Certifying the spin gap of an icosahedron in the Hubbard model

The 12 sites have one orbital each, and the 30 bonds are 1–2–…–7, 8–9–10–11–12, 1–6, 1–8, 1–9, 1–12, 2–6, 2–7, 2–9, 3–7, 3–9, 3–10, 4–7, 4–10, 4–11, 5–7, 5–11, 5–12, 6–12, 8–10, 8–11 and 8–12. The Hamiltonian is H = −t Σ hᵢⱼ + U Σ nᵢ↑nᵢ↓, where hᵢⱼ = Σσ (c†ᵢσ cⱼσ + h.c.) hops along a bond. Here t = −1 and U = 4, so energies are in units of |t|.

For 14 electrons in this finite lattice model, E(S) is the lowest energy with total spin S. Which spin lies lowest, and by how much?

Bounds are rounded outwards (lower ones down, upper ones up). Gaps and ratios come from the rounded numbers.

The one-electron levels are −2.236 (three times), −1 (five times), 2.236 (three times) and 5, so 14 free electrons leave an open shell, with eight in the five orbitals at −1. The table has the first four of the six possible spins.

S | multiplets | free electrons | E(S) ≤ (Lanczos vector)
0 | 169,884 | −21.42 | −7.221
1 | 283,140 | −21.42 | −7.143
2 | 141,570 | −18.18 | −5.336
3 | 30,030 | −14.94 | −3.370

The trial states suggest Δ = E(1) − E(0) ≈ 0.078, but a positive lower bound on Δ needs a lower bound on E(1) above −7.221. We minimize ⟨H⟩ over moments for which ⟨A†B⟩ is a positive semidefinite matrix, and verify the dual solution in interval arithmetic. The sector enters as ⟨A†Z⟩ = 0 for Z = Σnᵢ − 14 and the total Sᶻ − S and S⁺, which annihilate a multiplet's top state. Moments are averaged over the 120 permutations of the sites that preserve H. Rung 0 draws A and B from 1, cᵢσ, nᵢ, nᵢ↑nᵢ↓, cᵢ↑cᵢ↓ and the spins Sᵢ, and each later rung adds a family, all together with adjoints, spin-rotated images and i ↔ j.

rung | added | moments | seconds | E(0) ≥ | E(1) ≥ | Δ ≥ | Δ ≤
0 | – | 20 and 33 | 0.1 | −13.417 | −13.417 | −6.196 | 6.274
1 | nᵢ↓cᵢ↑ on the 12 sites | 26 and 45 | 0.1 | −9.694 | −8.842 | −1.621 | 2.551
2 | Sᶻᵢcⱼ↑ + S⁻ᵢcⱼ↓ on the 30 bonds | 59 and 113 | 0.3 | −8.071 | −7.913 | −0.692 | 0.928
3 | Sᶻᵢcₖ↑ + S⁻ᵢcₖ↓ on the 30 pairs i, k two bonds apart | 115 and 236 | 1.1 | −7.877 | −7.713 | −0.492 | 0.734
4 | nᵢcⱼ↑ on the 30 bonds | 187 and 387 | 4.6 | −7.846 | −7.702 | −0.481 | 0.703
5 | c†ᵢσ cⱼσ′ and cᵢσ cⱼσ′ on the 30 bonds | 225 and 473 | 6.9 | −7.807 | −7.674 | −0.453 | 0.664
6 | c†ⱼ↓cᵢ↑cᵢ↓ on the 30 bonds | 310 and 653 | 14 | −7.792 | −7.628 | −0.407 | 0.649

No rung proves Δ > 0: the last leaves 0.485 between the bounds on E(1), which is 6.2 times the expected gap. The differences of each rung's two lower bounds, 0.852, 0.158, 0.164, 0.144, 0.133 and 0.164 from rung 1 on, are only estimates. At rung 6, a rotation-invariant mixture with only ⟨S²⟩ ≥ 2 has 310 moments and gives E(1) ≥ −7.807, a loss of 0.179. Keeping Sᶻ = 1 but dropping the condition on S⁺ gives −7.649, a loss of 0.021.

Some uncertified moments at rung 6, beside the symmetry-averaged trial states', are:

moment | S = 0, optimum | S = 0, trial | S = 1, optimum | S = 1, trial
⟨Sᶻ₁⟩ | 0.000 | 0.000 | 0.083 | 0.083
⟨h₁₂⟩ | −0.663 | −0.659 | −0.655 | −0.658
electrons per orbital at −2.236 | 1.962 | 1.933 | 1.961 | 1.932
electrons per orbital at −1.000 | 1.549 | 1.564 | 1.536 | 1.563
electrons per orbital at 2.236 | 0.099 | 0.107 | 0.123 | 0.110
electrons per orbital at 5.000 | 0.073 | 0.061 | 0.071 | 0.059

For other values of U the first rungs give these lower bounds on Δ.

U | E(0) ≤ | E(1) ≤ | difference | rung 1 | rung 2 | rung 3 | rung 4 | rung 5 | rung 6
−8 | −64.138 | −59.940 | 4.198 | 1.184 | 1.383 | 1.482 | 1.907 | 2.061 | 2.842
−2 | −30.774 | −29.855 | 0.919 | 0.310 | 0.387 | 0.470 | 0.508 | 0.527 | 0.701
1 | −17.537 | −17.524 | 0.013 | −0.157 | −0.089 | −0.063 | −0.060 | −0.058 | −0.042
2 | −13.887 | −13.851 | 0.036 | −0.577 | −0.272 | −0.194 | −0.190 | −0.181 | −0.144
8 | 4.047 | 4.136 | 0.089 | −2.738 | −1.253 | −0.916 | −0.829 | −0.772 | −0.749
16 | 22.592 | 22.655 | 0.063 | −3.047 | −1.501 | −1.116 | −0.924 | −0.848 | −0.841